The three lowest ³D° levels of O⁶⁺, with all forces screened at κ = 0.1

Two electrons move in continuous space around a fixed nucleus of charge 8. In atomic units,
H = p₁²/2 + p₂²/2 − 8exp(−0.1r₁)/r₁ − 8exp(−0.1r₂)/r₂ + exp(−0.1r₁₂)/r₁₂.
The ³D° sector has L = 2, odd parity and antisymmetry in the positions of 1 and 2. It has no s orbitals, so its continuum starts at E∞, the screened 2p energy of O⁷⁺. Enclose its lowest levels E₁ ≤ E₂ ≤ E₃, relative to the binding energies Bₖ = E∞ − Eₖ, taking the bound on E₄ from a homotopy.

Bounds and the final ranges are rounded outwards (lower ends down, upper ends up), but Ritz values along the path to the nearest. Gaps, shortfalls and margins come from the printed numbers, unless stated otherwise.

The start. Dropping exp(−0.1r₁₂)/r₁₂ leaves H(0), two electrons in −8exp(−0.1r)/r. Counting nodes in interval arithmetic gives −7.224409535 ≤ E∞ ≤ −7.224409534. Every other orbital with l ≥ 1 lies above −2.9, and twice that exceeds E∞, so below E∞ one electron stays in 2p. Screening raises a level by between 0 and 0.8:
orbital | Coulomb | screened ≥ | Coulomb + 0.8
3d | −3.55556 | −2.80575 | −2.75556
4d | −2.00000 | −1.29630 | −1.20000
5d | −1.28000 | −0.63084 | −0.48000
6d | −0.88889 | −0.30048 | −0.08889
7d | −0.65306 | −0.12958 | 0.14694
8d | −0.50000 | −0.04383 | 0.30000
Adding E∞, the lowest ³D° levels of H(0) are at least −10.0302 (2p3d), −8.5208 (2p4d), −7.8553 (2p5d), −7.5249 (2p6d), −7.3540 (2p7d) and −7.2683 (2p8d).

The homotopy. H(t) = H(0) + t exp(−0.1r₁₂)/r₁₂ increases with t, so a lower bound on a level holds for all later t. Each step picks a t at which level j is still under the known bound ρ on level j + 1, and bounds level j by Temple's inequality, Eⱼ ≥ ⟨H⟩ − σ²/(ρ − ⟨H⟩), for a function of 138 terms with variance σ². It starts from H(0)'s level 5, and rounds each bound down:
t | known | ⟨H(t)⟩ | σ² | new
1 | E₅ ≥ −7.354 | −7.41622 | 3.87e-6 | E₄ ≥ −7.4163
So the index falls from 5 to 4, and that level's Ritz value at t = 1 is −7.4162.

The lowest Ritz values along the path, in the homotopy's space of 138 terms:
t | E₁ | E₂ | E₃ | E₄
0 | −10.0301 | −8.5207 | −7.8552 | −7.5249
0.25 | −9.8486 | −8.4278 | −7.8036 | −7.4955
0.5 | −9.6726 | −8.3381 | −7.7540 | −7.4676
0.75 | −9.5023 | −8.2515 | −7.7065 | −7.4412
1 | −9.3377 | −8.1681 | −7.6611 | −7.4162

Temple and Lehmann. Take the bound on E₄ as ρ = −7.4163. No level lies between E₃ and ρ, so (H − E₃)(H + 7.4163) ≥ 0. Any ψ with ⟨H⟩ < −7.4163 and variance σ² then gives E₃ ≥ ⟨H⟩ − σ²/(−7.4163 − ⟨H⟩). Temple's bound uses the third Rayleigh–Ritz function, and Lehmann's the function that maximizes the right-hand side, among
ψ = [Aw₂P(Ω) + Aw₁P(Ω − 2)] exp(−4r₁ − 0.83r₂) + Aw₂P(Ω − 2) exp(−6r₁ − 6r₂) − (1 ↔ 2),
where wⱼ = xⱼ + iyⱼ, A = w₁z₂ − z₁w₂, and each P(n) is any polynomial of degree n in r₁, r₂, r₁₂ (absent for n < 0). The table gives the Ritz upper bound, that function's variance, the two lower bounds, and the gap from Lehmann to Ritz.
Ω | terms | Ritz | σ² | Temple | Lehmann | gap/B₃ | seconds
1 | 4 | −2.64 | 6.28 | – | – | – | 0.1
2 | 12 | −7.4955 | 0.0754 | −8.45 | −7.67 | 0.40 | 0.5
3 | 28 | −7.5769 | 0.270 | −9.3 | −7.665 | 0.20 | 0.9
4 | 55 | −7.6338 | 0.250 | −8.8 | −7.663 | 0.067 | 2
5 | 96 | −7.6555 | 0.0843 | −8.01 | −7.6615 | 0.014 | 3
6 | 154 | −7.66028 | 0.0159 | −7.726 | −7.66123 | 0.0022 | 6
Up to Ω = 1 the Ritz value exceeds −7.4163, so no lower bound is given. Interval arithmetic certifies −7.66123 ≤ E₃ ≤ −7.66028, and the upper bound gives the scale B₃ ≈ 0.4359.

A certificate of 10 terms:
ψ = (1 − 0.78r₂ + 0.13r₂² − 0.0062r₁² − 0.001r₁r₁₂ − 0.00038r₁r₂² + 0.0018r₁²r₂ + 0.00057r₁r₂r₁₂) Aw₂ exp(−4r₁ − 0.83r₂) + (3.9r₁ + 2.4r₁₂) Aw₂ exp(−6r₁ − 6r₂) − (1 ↔ 2)
has ⟨H⟩ ≈ −7.52033 and σ² ≈ 0.01512. Subtracting 0.01512/0.10403 gives E₃ ≥ −7.6657, which is 0.012 B₃ short of the upper bound. Refitting without each term in turn, with unrounded coefficients, multiplies the shortfall by 24, 36, 54, 1.0, 1.0, 1.0, 1.0, 1.0, 1.1, 1.1.

Uncertified moments of three trial functions for E₃, where a cusp is the mean logarithmic slope of ψ/A at contact:
function | Ritz, Ω = 2 | Lehmann, Ω = 2 | Ritz, Ω = 6
⟨r₁⟩ = ⟨r₂⟩ | 4.647 | 4.525 | 2.923
⟨r₁₂⟩ | 8.693 | 8.449 | 5.266
⟨1/r₁₂⟩ | 0.1305 | 0.1262 | 0.2544
cusp in r₁ (Kato's value: −4) | −4.004 | −3.998 | −4.002

Level 2. The lower bound on E₃, rounded down, now serves as ρ = −7.662, with
ψ = [Aw₂P(Ω) + Aw₁P(Ω − 2)] exp(−4r₁ − 2.3r₂) + Aw₂P(Ω − 2) exp(−6r₁ − 6r₂) − (1 ↔ 2).
Ω | terms | Ritz | σ² | Temple | Lehmann | gap/B₂ | seconds
1 | 4 | −7.86 | 0.699 | −11.4 | −9.4 | 1.6 | 0.1
2 | 12 | −8.135 | 0.153 | −8.46 | −8.221 | 0.091 | 0.5
3 | 28 | −8.1652 | 0.0235 | −8.212 | −8.1704 | 0.0055 | 0.9
4 | 55 | −8.16796 | 0.00231 | −8.1726 | −8.16830 | 3.6e-4 | 2
5 | 96 | −8.168139 | 1.55e-4 | −8.16845 | −8.168159 | 2.1e-5 | 3
6 | 154 | −8.1681483 | 8.32e-6 | −8.168165 | −8.1681494 | 1.2e-6 | 7
At Ω = 2, by the unrounded values, Lehmann gives up about 0.017 in ⟨H⟩ to cut σ² from 0.153 to 0.0463. So −8.1681494 ≤ E₂ ≤ −8.1681483, and the upper bound gives the scale B₂ ≈ 0.9437.

A certificate of 9 terms:
ψ = (1 − 0.49r₂ + 0.17r₁₂ + 0.17r₂² − 0.06r₁₂² − 0.14r₂³ − 0.054r₂²r₁₂ − 0.001r₁r₂r₁₂ + 0.033r₂r₁₂²) Aw₂ exp(−4r₁ − 2.3r₂) − (1 ↔ 2)
has ⟨H⟩ ≈ −8.15740 and σ² ≈ 0.00996. Subtracting 0.00996/0.4954 gives E₂ ≥ −8.1776, which is 0.010 B₂ short of the upper bound. Refitted without each term in turn, the shortfall grows by factors of 41, 4.2, 3.4, 1.5, 1.7, 5.1, 1.5, 1.0, 1.4.

What mattered for E₂. With the space at Ω = 5 restricted in one way at a time, the unrounded bounds lie this far from the unrounded Ritz value at Ω = 6, in units of B₂:
restriction | terms | Ritz above | Lehmann below
full space | 96 | 9.2e-6 | 1.0e-5
without exp(−6r₁ − 6r₂) | 76 | 3.3e-5 | 5.4e-5
no r₁₂ in P | 41 | 0.0012 | 0.024
even powers of r₁₂ in P | 60 | 1.3e-4 | 0.0083
P linear in r₁₂ | 68 | 2.1e-5 | 7.9e-4
P quadratic in r₁₂ | 84 | 9.5e-6 | 4.3e-5
only the factor Aw₂ | 76 | 1.4e-5 | 1.6e-5

Level 1. The lower bound on E₂, rounded down, now serves as ρ = −8.17, with
ψ = [Aw₂P(Ω) + Aw₁P(Ω − 2)] exp(−4r₁ − 3r₂) + Aw₂P(Ω − 2) exp(−6r₁ − 6r₂) − (1 ↔ 2).
Ω | terms | Ritz | σ² | Temple | Lehmann | gap/B₁ | seconds
0 | 1 | −9.13 | 0.709 | −9.87 | −9.87 | 0.35 | 0.07
1 | 4 | −9.320 | 0.09661 | −9.405 | −9.360 | 0.019 | 0.1
2 | 12 | −9.3370 | 0.00768 | −9.3436 | −9.3385 | 7.1e-4 | 0.5
3 | 28 | −9.337709 | 4.63e-4 | −9.33811 | −9.337806 | 4.6e-5 | 1
4 | 55 | −9.337730 | 2.23e-5 | −9.337750 | −9.337741 | 5.2e-6 | 2
5 | 96 | −9.33773129 | 2.12e-6 | −9.3377332 | −9.3377326 | 6.2e-7 | 4
So −9.3377326 ≤ E₁ ≤ −9.33773129, and the upper bound gives the scale B₁ ≈ 2.113.

A certificate of 8 terms:
ψ = (1 + 0.43r₂ + 0.19r₁₂ + 0.21r₂² − 0.087r₁r₂ + 0.092r₁r₁₂ − 0.029r₁₂² + 0.07r₂³) Aw₂ exp(−4r₁ − 3r₂) − (1 ↔ 2)
has ⟨H⟩ ≈ −9.337058 and σ² ≈ 0.001646. Subtracting 0.001646/1.167058 gives E₁ ≥ −9.33847, which is 3.5e-4 B₁ short of the upper bound. Refitted without each term in turn, the shortfall grows by factors of 130, 6.4, 10, 1.9, 3.3, 3.9, 2.5, 1.6.

Where the slack in E₁ is. By quadrature, each range of the larger distance holds these shares of the Ritz function's probability and variance:
max(r₁, r₂) | probability at Ω = 4 | σ² at Ω = 2 | σ² at Ω = 4
below 0.2 | < 0.1% | 3.0% | 5.2%
0.2 to 0.6 | 1.3% | 43.4% | 26.7%
0.6 to 2 | 81.2% | 40.6% | 57.9%
2 to 4 | 17.4% | 12.2% | 8.1%
above 4 | 0.1% | 0.8% | 2.1%

What the starting level buys:
start at t = 0 | steps in t | E₄ ≥ | margin over E₃'s upper bound, in B₃
E₄ ≥ −7.5249 | none | −7.5249 | 0.31
E₅ ≥ −7.354 | 1 | −7.4163 | 0.56
E₆ ≥ −7.2683 | 1, 1 | −7.4163 | 0.56

What follows. One unit of energy is about 27.211 eV, and the approximate values come from the lower ends. The last 2 columns show how far each lower bound falls short of the best upper one, divided by that level's scale.
k | Bₖ | ≈ Bₖ in eV | H(0) | Lehmann
1 | 2.11332175 to 2.11332307 | 57.5 | 0.33 | 6.2e-7
2 | 0.9437387 to 0.9437399 | 25.7 | 0.37 | 1.2e-6
3 | 0.43587 to 0.43683 | 11.9 | 0.45 | 0.0022
The fourth ³D° level is bound by at most 0.20.